Ising model on the star lattice, with J₁, J₂, Y and h

The infinite star lattice has sites (0,−5), (−5,0), (5,0), (3,1), (1,3), (0,5), repeated with periods (4,4) and (−4,8), with metric R² = x² + xy + y². Each site has a spin σ = ±1, and H = Σ J σᵢσⱼ + Σ Y σᵢσⱼσₖσₗ − Σ h σᵢ, counting each pair once, with couplings labelled by symmetry class. Y acts on every image of the 4-site cluster (4,−1), (5,0), (3,1), (1,3) (1 per site).

class | R² | example | pairs per site
1 | 3 | (5,0) to (3,1) | 1
2 | 4 | (3,1) to (1,3) | 1/2

Bound the ground-state energy per site, E₀, for (J₁, J₂, Y, h) = (4, 3, −1, 2), (5, 1, 1, 2) and (3, −1, 1, 8).

With spatial averages M = ⟨σ⟩, C = ⟨σᵢσⱼ⟩ and U = ⟨σᵢσⱼσₖσₗ⟩, the energy per site is E = J₁C₁ + (1/2)J₂C₂ + YU − hM. An inequality that holds in every state of a small cluster can be averaged over all the cluster's symmetry images. That makes it a linear constraint on these moments in any configuration, periodic or not. Below, a, b, c, … are the values on a cluster's sites, in order, and brackets give the classes of their pairs. Each step adds a constraint that the last optimum violates, and minimizes E again. The steps were picked from a wider search, with the final certificate known.

For (4, 3, −1, 2), E = −2M + 4C₁ + (3/2)C₂ − U. Term by term, E ≥ −17/2 at the moments (M, C₁, C₂, U) = (1, −1, −1, 1).
On the pair a (3,1), b (1,3) [in class 2], L₁ = ⟨(1−a)(1−b)⟩ = 1 − 2M + C₂ ≥ 0. It was −2 at the last optimum; now linear programming gives E ≥ −13/2 at (0, −1, −1, 1).
On the equilateral triangle a (4,−1), b (5,0), c (3,1) [all pairs in class 1], ⟨(a+b+c)²⟩ = 3 + 6C₁ ≥ 1, as the sum is odd, so L₂ = 1 + 3C₁ ≥ 0. It was −2; now E ≥ −23/6 at (0, −1/3, −1, 1).
On a (4,−1), b (5,0), c (3,1), d (1,3), add these lines, whose means follow the arrows:
  −ab → −C₁
  cd → C₂
  −abcd → −U
Over 2⁴ states the least sum is −1, so L₃ = 1 − C₁ + C₂ − U ≥ 0. It was −2/3; now E ≥ −7/2 at (1/3, −1/3, −1/3, 1).
On the sites of L₃, add:
  −(a + b + c + d) → −4M
  ab + ac + bc → 3C₁
  −abcd → −U
Over 2⁴ states the least sum is −2, so L₄ = 2 − 4M + 3C₁ − U ≥ 0. It was −4/3; now E ≥ −59/18 at (1/9, −1/3, −7/9, 5/9).
The certificate is E + 59/18 = (2/3)L₁ + (13/9)L₂ + (5/6)L₃ + (1/6)L₄, in which no term is negative. From above, a search of periodic cells suggests σ = −1 only at (1,−4), (−1,−3), (4,−3), (5,0), (−4,1), (1,3), (−1,4), (7,5), with periods (12,0), (0,12) (18-site cell). Per cell 12 of 18 and 8 of 9 pairs are antiparallel, which matches the optimum, so E₀ = −59/18.
Relative to the ordering energy (a uniformly random configuration’s energy minus this one’s), 59/18, the gap went 159%, 98%, 17%, 6.8%, 0, and dropping one constraint reopens it to 6.8% (L₁), 68% (L₂), 17% (L₃) or 6.8% (L₄). As C₂ = −7/9 + (2/3)L₁ + (4/9)L₂ + (1/3)L₃ − (1/3)L₄, any configuration within ε of E₀ has −7/9 − 2ε ≤ C₂ ≤ −7/9 + ε.

For (5, 1, 1, 2), E = −2M + 5C₁ + (1/2)C₂ + U. With L₁ to L₄, E ≥ −11/3 at (1/2, −1/3, 0, −1).
On (5,0), (3,1) [in class 1], L₅ = ⟨(1−a)(1−b)⟩ = 1 − 2M + C₁ ≥ 0. It was −1/3; now E ≥ −7/2 at (1/3, −1/3, −1/3, −1).
On the sites of L₃, add:
  ab → C₁
  cd → C₂
  abcd → U
Over 2⁴ states the least sum is −1, so L₆ = 1 + C₁ + C₂ + U ≥ 0. It was −2/3; now E ≥ −19/6 at (1/3, −1/3, 1/3, −1).
On the sites of L₃, add:
  d − (a + b + c) → −2M
  ab + ac + bc → 3C₁
  abcd → U
Over 2⁴ states the least sum is −2, so L₇ = 2 − 2M + 3C₁ + U ≥ 0. It was −2/3; now E ≥ −17/6 at (1/3, −1/3, −1/3, −1/3).
The certificate is E + 17/6 = (5/6)L₂ + (1/2)L₅ + (1/2)L₆ + (1/2)L₇. Take σ = −1 only where y ≡ 3 mod 4 (6-site cell). Per cell 4 of 6 and 2 of 3 pairs are antiparallel, which matches the optimum, so E₀ = −17/6.
Relative to the ordering energy, 17/6, the gap went 29%, 24%, 12%, 0, and dropping one constraint reopens it to 47% (L₂), 12% (L₆) or 12% (L₇). Dropping just L₅ costs nothing. For general couplings the multipliers are (2J₁ + J₂ − 4Y − h)/6 on L₂, (J₂ − 2Y + h)/2 on L₅, J₂/2 on L₆ and (2Y − J₂)/2 on L₇. Varying h alone, the proof holds for 1 ≤ h ≤ 7. Above 7 the structure is beaten by σ = −1 only where 4x − y ≡ 1, 5, 19, 23, 28, 44 mod 48 (24-site cell), with moments (1/2, 0, 0, −1).

For (3, −1, 1, 8), E = −8M + 3C₁ − (1/2)C₂ + U. With L₁ to L₇, E ≥ −13/2 at (1, 1, 1, −1).
On the sites of L₃, add:
  −ab → −C₁
  −cd → −C₂
  abcd → U
Over 2⁴ states the least sum is −1, so L₈ = 1 − C₁ − C₂ + U ≥ 0. It was −2; now E ≥ −5 at (1/2, 0, 0, −1).
The certificate is E + 5 = (1/4)L₁ + (15/4)L₅ + (3/4)L₈ + (1/4)(1 + U). Take σ = −1 only where 4x − y ≡ 1, 5, 19, 23, 28, 44 mod 48 (24-site cell). Per cell 12 of 24 and 6 of 12 pairs are antiparallel, which matches the optimum, so E₀ = −5.
Relative to the ordering energy, 5, the gap went 30%, 0, and dropping one constraint reopens it to 10% (L₁), 23% (L₅) or 30% (L₈). The simpler choice of σ = +1 everywhere has moments (1, 1, 1, 1), so the certificate's nonzero term is 1 + U = 2, and it lies (1/4)·2 = 1/2 above the lower bound.

The searches whose results were kept took 0.5 s.